H₄³⁺ as an irregular planar cluster: a lower bound from the local energy, built term by term

An electron moves around these fixed nuclei, with positions (x, y, z) in bohr:
  1: charge 1 at (−3, 0.3, 0)
  2: charge 1 at (−0.5, −0.7, 0)
  3: charge 1 at (1.8, −1.4, 0)
  4: charge 1 at (1.7, 1.9, 0)
E is the ground-state energy. In atomic units, without the constant repulsion between the nuclei, H = −∇²/2 + V, where V is the sum over the nuclei of −(charge)/(distance from the nucleus). Write Δ for ∇².
A variational calculation with many Gaussians gives E ≈ −1.6337 (computed). The task is to prove a lower bound without a basis set.

Terms that are alike share a coefficient, and are written as sums:
  Σ_A is over nucleus 1
  Σ_B is over nucleus 2
  Σ_C is over nucleus 3
  Σ_D is over nucleus 4
  Σ_K is over the pair (2, 3), 2.4 apart
  Σ_L is over the pair (1, 2), 2.7 apart
  Σ_M is over the pair (3, 4), 3.3 apart
  Σ_N is over the pair (2, 4), 3.4 apart
Inside a sum, a is the electron's distance from the first nucleus and b from the second. So |∇a| = 1 and Δa = 2/a, and c = ∇a·∇b is the cosine of the angle between the directions to the two nuclei. Also r² = x² + y² + z².

The local energy of φ = exp(−S) is
  W = Hφ/φ = V + ΔS/2 − |∇S|²/2.
For any state ψ, integration by parts gives ⟨ψ|H − W|ψ⟩ = ∫|∇ψ − ψ∇φ/φ|²/2 ≥ 0, so E ≥ inf W (Barta's inequality). Here S must be finite inside the region. It may have cusps, but no kink across a surface, which would add a delta function to W. W is concave in the coefficients of S, so optimizing them is a convex problem with one constraint for each configuration, and only a few constraints are active. Adding a multiple of f to S changes W at the rate Δf/2 − ∇S·∇f. It can raise the best bound by at most its coefficient times the sum of these rates, weighted by the active constraints' Lagrange multipliers. Limits are for ε → 0⁺. Where W diverges, the constraint is that its leading coefficient is not negative, and the rates are those of that coefficient. The rates use the printed coefficients. Multipliers and optimized values are only computed. The multipliers add up to 1, apart from those where W diverges, and negligible ones are left out. “Proved” means that W ≥ the bound was verified for all configurations by interval arithmetic on boxes, with 1/r as a coordinate far away, and with each pole bounded through its coefficient. Proved bounds are rounded down, and the gaps and their percentages come from the bounds and E as printed.

Start with S = α Σ_A(a) + β Σ_B(a) + γ Σ_C(a) + δ Σ_D(a), a product of orbitals on all the nuclei. W's poles at the nuclei must not be negative, so α ≥ 1, β ≥ 1, γ ≥ 1 and δ ≥ 1. But far away all the ∇a are parallel, so |∇S|² tends to at least 16, and the best bound is only −8. S needs each cusp only near its own nucleus.

Each new term comes from a scan of simple ones, with additive constants sized from the variational calculation. Every candidate in turn is added, with all the coefficients roughly optimized, and one is picked by how close its bound comes to the computed E, with a penalty for a long formula. The other candidates shown are sampled afterwards, favouring those that gain, but leaving out any that beat it or nearly tie. Pairs of the candidates shown are tried too, though some may be skipped. A pair is kept only if it looks clearly better than those tried that include the term picked and have no tiny coefficient. The search also tries dropping a term that it added earlier. These tries are reported only when they are adopted.

Round 1. About 290 candidates are tried for a term ηf, including these:
  f = x²/(2 + r²)², Δf = 2/(2 + r²)² − 28x²/(2 + r²)³ + 24r²x²/(2 + r²)⁴.
  f = ln(Σ_A(exp(−0.8a)) + 2 Σ_B(exp(−0.8a)) + Σ_C(exp(−0.8a)) + Σ_D(exp(−0.8a))).
  f = Σ_A(ln(3 + a)), Δf = Σ_A(2/(a(3 + a)) − 1/(3 + a)²).
  f = Σ_M(1/(a + b)), Δf = Σ_M(−2/(a(a + b)²) − 2/(b(a + b)²) + 4(1 + c)/(a + b)³).
With all the coefficients optimized again:
  f | best η | bound
  x²/(2 + r²)² | no gain (meaning under about 1% of what is left to gain)
  ln(Σ_A(exp(−0.8a)) + 2 Σ_B(exp(−0.8a)) + Σ_C(exp(−0.8a)) + Σ_D(exp(−0.8a))) | −1.5 | −1.68
  Σ_A(ln(3 + a)) | 0.54 | −7.48
  Σ_M(1/(a + b)) | −2.0 | −6.69
Keep ln(Σ_A(exp(−0.8a)) + 2 Σ_B(exp(−0.8a)) + Σ_C(exp(−0.8a)) + Σ_D(exp(−0.8a))), so that S = α Σ_A(a) + β Σ_B(a) + γ Σ_C(a) + δ Σ_D(a) + η ln(Σ_A(exp(−0.8a)) + 2 Σ_B(exp(−0.8a)) + Σ_C(exp(−0.8a)) + Σ_D(exp(−0.8a))).
With η = −1.53, δ = 0.053, γ = 0.16, β = −0.03 and α = 0.094, E ≥ −1.685 is proved, which leaves a gap of 0.051 to the computed E.
At the optimum, the active constraints are:
  (1) (0.8, −0.1, 0.8), 1.6 from nucleus 2: multiplier 0.42
  (2) (−0.9, −1, 0), 0.50 from nucleus 2: multiplier 0.22
  (3) (−0.2, 0.3, 0.6), 1.2 from nucleus 2: multiplier 0.18
  (4) (1.9, −2, 0), 0.61 from nucleus 3: multiplier 0.18

Round 2. About 290 candidates are tried for a term ζf, including these:
  f = Σ_K(ln(a² + b²)), Δf = Σ_K(12/(a² + b²) − 4a²/(a² + b²)² − 4b²/(a² + b²)² − 8abc/(a² + b²)²).
  f = Σ_K(1/(a + b)), Δf = Σ_K(−2/(a(a + b)²) − 2/(b(a + b)²) + 4(1 + c)/(a + b)³).
  f = Σ_L(b/(3 + a)), Δf = Σ_L(2/(b(3 + a)) − 2b/(a(3 + a)²) − 2c/(3 + a)² + 2b/(3 + a)³).
  f = Σ_K(ln(a + b)), Δf = Σ_K(2/(a(a + b)) + 2/(b(a + b)) − 2(1 + c)/(a + b)²).
One more from the sample is left out, because its weighted sum of rates is unreliable.
With all the coefficients optimized again:
  f | rates at (1), (2), (3), (4) | weighted sum | best ζ | bound
  Σ_K(ln(a² + b²)) | 0.074, −0.26, −0.21, −0.51 | −0.16 | −0.057 | −1.678
  Σ_K(1/(a + b)) | 0.039, 0.061, 0.066, 0.12 | 0.063 | 0.20 | −1.672
  Σ_L(b/(3 + a)) | −0.018, 0.16, −0.022, −0.060 | 0.013 | 0.22 | −1.683
  Σ_K(ln(a + b)) | −0.047, −0.035, −0.16, −0.26 | −0.10 | −0.15 | −1.670
Keep Σ_K(ln(a + b)), so that S = α Σ_A(a) + β Σ_B(a) + γ Σ_C(a) + δ Σ_D(a) + η ln(Σ_A(exp(−0.8a)) + 2 Σ_B(exp(−0.8a)) + Σ_C(exp(−0.8a)) + Σ_D(exp(−0.8a))) + ζ Σ_K(ln(a + b)).
With ζ = −0.15, η = −1.53, δ = 0.06, γ = 0.206, β = 0.012 and α = 0.1, E ≥ −1.672 is proved, which leaves a gap of 0.038.
At the optimum, the active constraints are:
  (1) (−0.4, 0.3, 1), 1.4 from nucleus 2: multiplier 0.647
  (2) (1.67, −2.04, 0), 0.65 from nucleus 3: multiplier 0.23
  (3) (1.1, −1.3, 0), 0.71 from nucleus 3: multiplier 0.12
  (4) (−0.9, −1.1, 0), 0.57 from nucleus 2: multiplier 0.003
  (5) (ε − 0.5, −0.7, 0), on nucleus 2: εW → β − 0.687η + 0.416ζ − 1 (to three digits), multiplier 0.22

Round 3. About 280 candidates are tried for a term κf, including these:
  f = Σ_L(ln(a + b)), Δf = Σ_L(2/(a(a + b)) + 2/(b(a + b)) − 2(1 + c)/(a + b)²).
  f = Σ_N((a − b)²/(a + b)²), Δf = Σ_N(4(a − b)/(a(a + b)²) − 4(a − b)/(b(a + b)²) + 4(1 − c)/(a + b)² − 4(a − b)²/(a(a + b)³) − 4(a − b)²/(b(a + b)³) + 12(1 + c)(a − b)²/(a + b)⁴).
  f = x²y²/(5 + r²)², Δf = 2x²/(5 + r²)² + 2y²/(5 + r²)² − 44x²y²/(5 + r²)³ + 24r²x²y²/(5 + r²)⁴.
  f = ln(Σ_A(exp(−a)) + Σ_B(exp(−a)) + 0.5 Σ_C(exp(−a)) + Σ_D(exp(−a))).
  f = Σ_D(ln(3 + a)), Δf = Σ_D(2/(a(3 + a)) − 1/(3 + a)²).
With all the coefficients optimized again:
  f | rates at (1), (2), (3), (4), (5) | weighted sum | best κ | bound
  Σ_L(ln(a + b)) | −0.115, −0.159, 0.106, 0.307, 0.371 | −0.016 | −0.039 | −1.669
  Σ_N((a − b)²/(a + b)²) | 0.27, 0.015, −0.012, −0.092, −1.2 | −0.088 | −0.011 | −1.669
  x²y²/(5 + r²)² | 0.0038, −0.094, −0.026, −0.059, 0 | −0.022 | −0.15 | −1.667
  ln(Σ_A(exp(−a)) + Σ_B(exp(−a)) + 0.5 Σ_C(exp(−a)) + Σ_D(exp(−a))) | 0.40, 0.042, −0.44, −0.37, −0.87 | 0.023 | 0.45 | −1.662
  Σ_D(ln(3 + a)) | 0.0465, −0.157, −0.00767, −0.142, 0 | −0.0074 | −0.19 | −1.669
Keep ln(Σ_A(exp(−a)) + Σ_B(exp(−a)) + 0.5 Σ_C(exp(−a)) + Σ_D(exp(−a))), so that S = α Σ_A(a) + β Σ_B(a) + γ Σ_C(a) + δ Σ_D(a) + η ln(Σ_A(exp(−0.8a)) + 2 Σ_B(exp(−0.8a)) + Σ_C(exp(−0.8a)) + Σ_D(exp(−0.8a))) + ζ Σ_K(ln(a + b)) + κ ln(Σ_A(exp(−a)) + Σ_B(exp(−a)) + 0.5 Σ_C(exp(−a)) + Σ_D(exp(−a))).
With κ = 0.45, ζ = −0.16, η = −2.2, δ = 0.055, γ = 0.197, β = −0.05 and α = 0.09, E ≥ −1.664 is proved, which leaves a gap of 0.030.
At the optimum, the active constraints are:
  (1) (−0.53, 0.24, 1.16), 1.5 from nucleus 2: multiplier 0.41
  (2) (1.41, −1.84, 0.02), 0.59 from nucleus 3: multiplier 0.3
  (3) (0.8, 0.6, 1.1), 1.9 from nucleus 4: multiplier 0.29
  (4) (ε − 0.5, −0.7, 0), on nucleus 2: εW → β − 0.687η + 0.416ζ − 0.873κ − 1 (to three digits), multiplier 0.22

Round 4. About 280 candidates are tried for a term νf, including these:
  f = ln(Σ_A(exp(−1.2a)) + Σ_B(exp(−1.2a)) + Σ_C(exp(−1.2a)) + 2 Σ_D(exp(−1.2a))).
  f = Σ_L(ab/(a + b)), Δf = Σ_L(2a/(b(a + b)) + 2b/(a(a + b)) + 2c/(a + b) − 2a(2 + c)/(a + b)² − 2b(2 + c)/(a + b)² + 4ab(1 + c)/(a + b)³).
  f = Σ_B(ln(0.3 + a)), Δf = Σ_B(2/(a(0.3 + a)) − 1/(0.3 + a)²).
  f = Σ_N(ln(5 + (a − b)²)), Δf = Σ_N(4(a − b)/(a(5 + (a − b)²)) − 4(a − b)/(b(5 + (a − b)²)) + 4(1 − c)/(5 + (a − b)²) + 8(a − b)²(c − 1)/(5 + (a − b)²)²).
With all the coefficients optimized again:
  f | rates at (1), (2), (3), (4) | weighted sum | best ν | bound
  ln(Σ_A(exp(−1.2a)) + Σ_B(exp(−1.2a)) + Σ_C(exp(−1.2a)) + 2 Σ_D(exp(−1.2a))) | 0.65, −0.59, 0.26, −1.1 | −0.077 | −0.11 | −1.6575
  Σ_L(ab/(a + b)) | −0.25, 0.021, −0.18, 1.0 | 0.072 | 0.019 | −1.6612
  Σ_B(ln(0.3 + a)) | −0.39, −0.039, −0.21, 3.3 | 0.49 | 0.0042 | −1.6614
  Σ_N(ln(5 + (a − b)²)) | 0.35, −0.31, 0.47, −0.41 | 0.097 | 0.041 | −1.6592
Keep ln(Σ_A(exp(−1.2a)) + Σ_B(exp(−1.2a)) + Σ_C(exp(−1.2a)) + 2 Σ_D(exp(−1.2a))), so that S = α Σ_A(a) + β Σ_B(a) + γ Σ_C(a) + δ Σ_D(a) + η ln(Σ_A(exp(−0.8a)) + 2 Σ_B(exp(−0.8a)) + Σ_C(exp(−0.8a)) + Σ_D(exp(−0.8a))) + ζ Σ_K(ln(a + b)) + κ ln(Σ_A(exp(−a)) + Σ_B(exp(−a)) + 0.5 Σ_C(exp(−a)) + Σ_D(exp(−a))) + ν ln(Σ_A(exp(−1.2a)) + Σ_B(exp(−1.2a)) + Σ_C(exp(−1.2a)) + 2 Σ_D(exp(−1.2a))).
With ν = −0.1, κ = 0.7, ζ = −0.16, η = −2.36, δ = 0.056, γ = 0.175, β = −0.044 and α = 0.09, E ≥ −1.659 is proved, which leaves a gap of 0.025.

So far, S = 0.09 Σ_A(a) − 0.044 Σ_B(a) + 0.175 Σ_C(a) + 0.056 Σ_D(a) − 2.36 ln(Σ_A(exp(−0.8a)) + 2 Σ_B(exp(−0.8a)) + Σ_C(exp(−0.8a)) + Σ_D(exp(−0.8a))) − 0.16 Σ_K(ln(a + b)) + 0.7 ln(Σ_A(exp(−a)) + Σ_B(exp(−a)) + 0.5 Σ_C(exp(−a)) + Σ_D(exp(−a))) − 0.1 ln(Σ_A(exp(−1.2a)) + Σ_B(exp(−1.2a)) + Σ_C(exp(−1.2a)) + 2 Σ_D(exp(−1.2a)))
gives E ≥ −1.659. The gap is 1.5% of the binding energy, −E.

The search went further. Those steps are left out, as each gained little or was not proved, but they did lead to a better bound. The best one proved is E ≥ −1.6534, which leaves a gap of 0.020, and comes from
  S = 0.077 Σ_A(a) + 0.0284 Σ_B(a) + 0.17 Σ_C(a) + 0.057 Σ_D(a) − 2.38 ln(Σ_A(exp(−0.8a)) + 2 Σ_B(exp(−0.8a)) + Σ_C(exp(−0.8a)) + Σ_D(exp(−0.8a))) − 0.17 Σ_K(ln(a + b)) + 0.76 ln(Σ_A(exp(−a)) + Σ_B(exp(−a)) + 0.5 Σ_C(exp(−a)) + Σ_D(exp(−a))) − 0.12 ln(Σ_A(exp(−1.2a)) + Σ_B(exp(−1.2a)) + Σ_C(exp(−1.2a)) + 2 Σ_D(exp(−1.2a))) − 0.3 Σ_L(b/(3 + a)) − 0.0001 Σ_M((a − b)⁴).